Handy–Bessis bounds for the potential −3/r + r + 2r² (four dimensions, ℓ = 2)

A particle in four dimensions has H = ½p² + V(r), with V = −3/r + r + 2r² and ħ = m = 1. Its angular momentum is ℓ = 2. Bound the lowest level of this sector, E₀.

Bounds, including derived ones, are rounded outwards (lower ones down, upper ones up). Widths and widening factors come from the printed numbers, and keep two significant digits.

The reduced radial function u obeys −0.5u″ + Uu = Eu, with U = 4.375r⁻² − 3r⁻¹ + r + 2r², and vanishes at the origin like r^(7/2). The lowest state has no node, so μₜ = ∫rᵗ Gu dr, with G = r^(7/2), are the moments of a positive measure. For a test function Gh, (H − E)Gh = GR with
  R = −0.5h″ − 3.5r⁻¹h′ + (2r² + r − 3r⁻¹ − E)h.
At E = E₀, ∫GRu dr = 0. Taking h = rᵗ gives
  2μₜ₊₂ + μₜ₊₁ − Eμₜ − 3μₜ₋₁ − 0.5t(t + 6)μₜ₋₂ = 0
With μ₀ = 1, in terms of E, μ₁ and μ₋₁,
  μ₂ = 0.5E − 0.5μ₁ + 1.5μ₋₁
  μ₃ = 1.5 − 0.25E + 0.25μ₁ + 0.5Eμ₁ + μ₋₁
  μ₄ = 3.25 + 0.125E + 0.25E² + 1.375μ₁ − 0.5Eμ₁ − 0.5μ₋₁ + 0.75Eμ₋₁
  μ₅ = (−26 + 23E − 4E² + 85μ₁ + 6Eμ₁ + 4E²μ₁ + 40μ₋₁ + 2Eμ₋₁)/16

Their Hankel matrix must be positive, also when weighted by r⁻¹. For instance,
  μ₂ − μ₁² = 0.5E − 0.5μ₁ + 1.5μ₋₁ − μ₁² ≥ 0
  μ₁μ₃ − μ₂² = −0.25E² + 1.5μ₁ + 0.25Eμ₁ − 1.5Eμ₋₁ + 0.5Eμ₁² + 2.5μ₁μ₋₁ − 2.25μ₋₁² ≥ 0
Where that fails, some h has R > 0, which the integral above forbids at E₀. At E = 6.3,
  h = r⁴ − 9r³ + 31r² − 48.4r + 29.02
  h′ = 4r³ − 27r² + 62r − 48.4
  h″ = 12r² − 54r + 62
  R = 2r⁶ − 17r⁵ + 46.7r⁴ − 12.1r³ − 178.66r² + 362.44r − 285.626 + 82.34r⁻¹
R is positive for r > 0, with minimum 0.044 at r ≈ 2.57. As h > 0 too, the local energy E + R/h exceeds E, and E₀ > 6.3 (Barta).
At E = 7.3,
  h = r⁶ − 11.5r⁵ + 51r⁴ − 103r³ + 71r² + 49.6r − 71.23
  h′ = 6r⁵ − 57.5r⁴ + 204r³ − 309r² + 142r + 49.6
  h″ = 30r⁴ − 230r³ + 612r² − 618r + 142
  R = 2r⁸ − 22r⁷ + 83.2r⁶ − 74.05r⁵ − 334.8r⁴ + 1085.35r³ − 1322.16r² + 744.19r − 196.821 + 40.09r⁻¹
R is positive for r > 0, with minimum 0.071 at r ≈ 2.11. Here h changes sign at r ≈ 2.02. Kept only where h < 0, so that hR < 0, the test function is a trial state of energy below E, so E₀ < 7.3.
The table has the best bounds found as more moments are used, each with an exactly checked h. Diagonalization guides the search for E. The interval's width is relative to the first excitation energy in this sector, E₁ − E₀ ≈ 4.47.

moments up to | matrix size | E₀ | width | seconds
r² | 2 | none | — | 0.01
r⁴ | 3 | ≥ 3.4 | — | 0.02
r⁶ | 4 | [6.43, 11.4] | 1.1 | 0.03
r⁸ | 5 | [6.57, 7.18] | 0.14 | 0.03
r¹⁰ | 6 | [6.71, 6.795] | 0.019 | 0.03
r¹² | 7 | [6.772, 6.795] | 0.0051 | 0.04
r¹⁴ | 8 | [6.7773, 6.7808] | 7.8×10⁻⁴ | 0.05
r¹⁶ | 9 | [6.77814, 6.77866] | 1.2×10⁻⁴ | 0.06
r²⁰ | 11 | [6.7785763, 6.778590] | 3.1×10⁻⁶ | 0.1
r²⁴ | 13 | [6.77858102, 6.77858144] | 9.4×10⁻⁸ | 0.2

With moments up to r¹⁰: leaving out the matrix weighted by r⁻¹ widens the interval to [4.1, 25.6], by a factor of 250. Any positive factor may multiply both the measure and the test function, which changes the recursion. With moments up to r¹⁰, and factors scaled to the diagonalized state's size:

factor | E₀ | width
exp(−1.4r) | [6.772, 6.794] | 0.0049
exp(−3r) | [6.7748, 6.785] | 0.0023
exp(−10r) | [6.0, 7.3] | 0.29
exp(−0.5r²) | [6.77835, 6.7801] | 3.9×10⁻⁴
exp(−1.3r²) | ≤ 6.7785852 | —
exp(−3r²) | ≤ 6.98 | —

With the factor exp(−0.5r²),
  R = −0.5h″ + (r − 3.5r⁻¹)h′ + (1.5r² + r + 4 − 3r⁻¹ − E)h
  1.5μₜ₊₂ + μₜ₊₁ + [(t + 4) − E]μₜ − 3μₜ₋₁ − 0.5t(t + 6)μₜ₋₂ = 0
At E = 6.68,
  h = r⁴ − 13r³ + 64r² − 139r + 113.3
  h′ = 4r³ − 39r² + 128r − 139
  h″ = 12r² − 78r + 128
  R = 1.5r⁶ − 18.5r⁵ + 84.32r⁴ − 151.66r³ + 6.43r² + 330.32r − 398.644 + 146.6r⁻¹
R is positive for r > 0, with minimum 0.21 at r ≈ 1.08. Also h > 0, so E₀ > 6.68.
At E = 6.781,
  h = r⁶ − 12.7r⁵ + 62.8r⁴ − 139.5r³ + 81.6r² + 183.13r − 246.98
  h′ = 6r⁵ − 63.5r⁴ + 251.2r³ − 418.5r² + 163.2r + 183.13
  h″ = 30r⁴ − 254r³ + 753.6r² − 837r + 163.2
  R = 1.5r⁸ − 18.05r⁷ + 84.719r⁶ − 177.6313r⁵ + 61.5532r⁴ + 486.5945r³ − 1088.5696r² + 1065.31547r − 515.33862 + 99.985r⁻¹
R is positive for r > 0, with minimum 0.014 at r ≈ 1.33. Here h changes sign at r ≈ 3.00, so E₀ < 6.781.

moments up to | E₀ with this factor | width | seconds
r² | none | — | 0.01
r⁴ | [6.2, 9.6] | 0.76 | 0.04
r⁶ | [6.70, 6.94] | 0.054 | 0.04
r⁸ | [6.765, 6.7804] | 0.0034 | 0.04
r¹⁰ | [6.77835, 6.7801] | 3.9×10⁻⁴ | 0.05
r¹² | [6.77851, 6.778626] | 2.6×10⁻⁵ | 0.06
r¹⁴ | [6.7785779, 6.7785834] | 1.2×10⁻⁶ | 0.07
r¹⁶ | [6.77858112, 6.77858161] | 1.1×10⁻⁷ | 0.08

Together, these bounds put E₀ in [6.77858112, 6.77858144].

Perturbation theory about the Coulomb potential −10.5/r, whose lowest state is r^(7/2) exp(−3r), multiplies that state by 1 + h₁ + h₂ + …, with
  h₁ = (135r − 42r² − 14r³)/63
  h₂ = (1589535r² − 891940r³ − 104265r⁴ + 116424r⁵ + 17640r⁶)/714420
Its partial sums, of the terms as rounded, compare with the best bounds on E₀ as follows.

order | energy term | sum | (sum − nearer bound)/(E₁ − E₀)
0 and 1 | 305/42 ≈ 7.262 | 7.262 | 0.11
2 | −13717/7938 ≈ −1.728 | 5.534 | −0.28
3 | ≈ 7.498 | 13.032 | 1.4
4 | ≈ −49.381 | −36.349 | −9.6
5 | ≈ 414.969 | 378.620 | 83

Let E* be the lowest level for ℓ = 3. With test functions r^(9/2) exp(−0.5r²) h,
  R = −0.5h″ + (r − 4.5r⁻¹)h′ + (1.5r² + r + 5 − 3r⁻¹ − E)h
  1.5μₜ₊₂ + μₜ₊₁ + [(t + 5) − E]μₜ − 3μₜ₋₁ − 0.5t(t + 8)μₜ₋₂ = 0
  μ₂ = (−10 + 2E − 2μ₁ + 6μ₋₁)/3
  μ₃ = (38 − 4E − 32μ₁ + 6Eμ₁ + 15μ₋₁)/9
  μ₄ = (524 − 136E + 12E² + 202μ₁ − 24Eμ₁ − 282μ₋₁ + 36Eμ₋₁)/27
At E = 9.2,
  h = r⁴ − 13r³ + 65r² − 145r + 121.9
  h′ = 4r³ − 39r² + 130r − 145
  h″ = 12r² − 78r + 130
  R = 1.5r⁶ − 18.5r⁵ + 84.3r⁴ − 139.9r³ − 90.15r² + 605.4r − 726.98 + 286.8r⁻¹
R is positive for r > 0, with minimum 0.17 at r ≈ 1.23. Also h > 0, so E* > 9.2.
At E = 9.315,
  h = r⁶ − 13.3r⁵ + 70r⁴ − 174r³ + 163.22r² + 89.75r − 207.525
  h′ = 6r⁵ − 66.5r⁴ + 280r³ − 522r² + 326.44r + 89.75
  h″ = 30r⁴ − 266r³ + 840r² − 1044r + 326.44
  R = 1.5r⁸ − 18.95r⁷ + 93.385r⁶ − 203.1105r⁵ + 46.68r⁴ + 748.905r³ − 1757.3918r² + 1876.29375r − 1005.979625 + 218.7r⁻¹
R is positive for r > 0, with minimum 0.0032 at r ≈ 1.64. Here h changes sign at r ≈ 3.07, so E* < 9.315.
Moments up to r¹⁶ put E* in [9.31216345, 9.3121644], and E* − E₀ in [2.53358201, 2.53358328].